Spectral gap of a quantum graph with 14 vertices and 18 wires

The wires are AI, BD, BH, CF, DK, EL, FG, IJ of length 1; CE, HI of length 2; AC, FM, GJ, GN of length 3; AB, CD, EH, HJ of length 4. The Hamiltonian is −d²/dx², with ψ continuous and outgoing slopes that add up to zero at each vertex, so λ₁ = 0. Bound the gap λ₂. How far does it rise when two vertices are merged?

Bounds are rounded outwards (lower ones down, upper ones up). Percentages and ratios come from the printed bounds.

Cutting DK, EL, FM or GN disconnects the graph, so rearrangement compares it only with an interval of the same length 40 (Nicaise): λ₂ ≥ π²/1600 ≥ 0.00616.

From above, take ψ linear on each wire, with A = −2, B = −3, C = 1, D = −3, E = −1, F = 4, G = 5, H = −3, I = −2, J = −1, K = −3, L = −1, M = 7, N = 8.

wire | ℓ | ∫ψ′² | ∫ψ | ∫ψ²
AB | 4 | 1/4 | −10 | 76/3
AC | 3 | 3 | −3/2 | 3
AI | 1 | 0 | −2 | 4
BD | 1 | 0 | −3 | 9
BH | 1 | 0 | −3 | 9
CD | 4 | 4 | −4 | 28/3
CE | 2 | 2 | 0 | 2/3
CF | 1 | 9 | 5/2 | 7
DK | 1 | 0 | −3 | 9
EH | 4 | 1 | −8 | 52/3
EL | 1 | 0 | −1 | 1
FG | 1 | 1 | 9/2 | 61/3
FM | 3 | 3 | 33/2 | 93
GJ | 3 | 12 | 6 | 21
GN | 3 | 3 | 39/2 | 129
HI | 2 | 1/2 | −5 | 38/3
HJ | 4 | 1 | −8 | 52/3
IJ | 1 | 1 | −3/2 | 7/3
all | 40 | 163/4 | −1 | 1171/3

With its mean removed, λ₂ ≤ (163/4)/(1171/3 − (−1)²/40) = 4890/46837 ≤ 0.1045.

On all such functions, ∫ψ′² − 0.102∫ψ² has the diagonal (1.311, 2.046, 1.743, 2.046, 1.512, 2.163, 1.429, 1.626, 2.364, 1.311, 0.966, 0.966, 0.2313, 0.2313) and the off-diagonals −1.017 for ℓ = 1, −0.534 for ℓ = 2, −0.3843 for ℓ = 3 and −0.318 for ℓ = 4. Of its pivots 1.31, 1.97, 1.63, 1.44, 1.33, 1.40, 0.688, 0.722, 0.325, −7.06, 0.494, 0.299, 0.102, 0.0078, one is negative, so these functions' gap exceeds 0.102. The rest of a general ψ vanishes at the vertices, adds its energy without a cross term, and costs at least π²/16. By Cauchy–Schwarz, 1/λ₂ ≤ 1/0.102 + 16/π², so λ₂ ≥ 0.08752. Dividing the wires into equal elements, the same two arguments give:

length | nodes | lower | upper | width/upper | time
1 | 36 | 0.09614 | 0.09709 | 0.98% | 3 ms
1/2 | 76 | 0.09627 | 0.09651 | 0.25% | 7 ms
1/4 | 156 | 0.096303 | 0.096363 | 0.062% | 20 ms
1/8 | 316 | 0.096311 | 0.096327 | 0.017% | 0.1 s

On a wire of length ℓ, a solution of energy k² is fixed by its end values, which allows an exact count. The number of levels below k² is Σ⌊kℓ/π⌋ plus the number of negative Gaussian pivots of the vertex matrix with diagonal Σ cot kℓ and off-diagonals −1/sin kℓ.

Here every kℓ is below π, so only the pivots count.

k | pivots, A to N | count
0.31034 | 4.20, 6.31, 5.22, 4.59, 4.26, 4.49, 2.22, 2.22, 0.699, −38.4, 1.58, 0.963, 0.321, 6.4×10⁻⁵ | 1
0.31035 | 4.20, 6.31, 5.22, 4.59, 4.26, 4.49, 2.22, 2.22, 0.698, −38.4, 1.58, 0.963, 0.321, −6.7×10⁻⁵ | 2

The count alone gives 0.0963109 ≤ λ₂ ≤ 0.0963172, and its lower bound is 16 times the first one. The elements' best lower bound is sharper, so in all 0.096311 ≤ λ₂ ≤ 0.0963172.

Merging is one constraint, so the new gap lies between λ₂ and λ₃. The same count gives λ₃ ≤ 0.1628, and is repeated for seven of the 91 pairs, starting where the trial ψ differs most.

merged | trial ψ at its vertices | new λ₂ ≥ | new λ₂ ≤ | change of midpoint
B with N | −3, 8 | 0.14364 | 0.14365 | +49%
J with N | −1, 8 | 0.12976 | 0.12977 | +35%
F with H | 4, −3 | 0.14445 | 0.14446 | +50%
C with D | 1, −3 | 0.11250 | 0.11251 | +17%
C with E | 1, −1 | 0.10019 | 0.10020 | +4.0%
A with B | −2, −3 | 0.098799 | 0.098801 | +2.6%
I with K | −2, −3 | 0.097481 | 0.097482 | +1.2%

Among these, the largest rise is 50%, for F with H.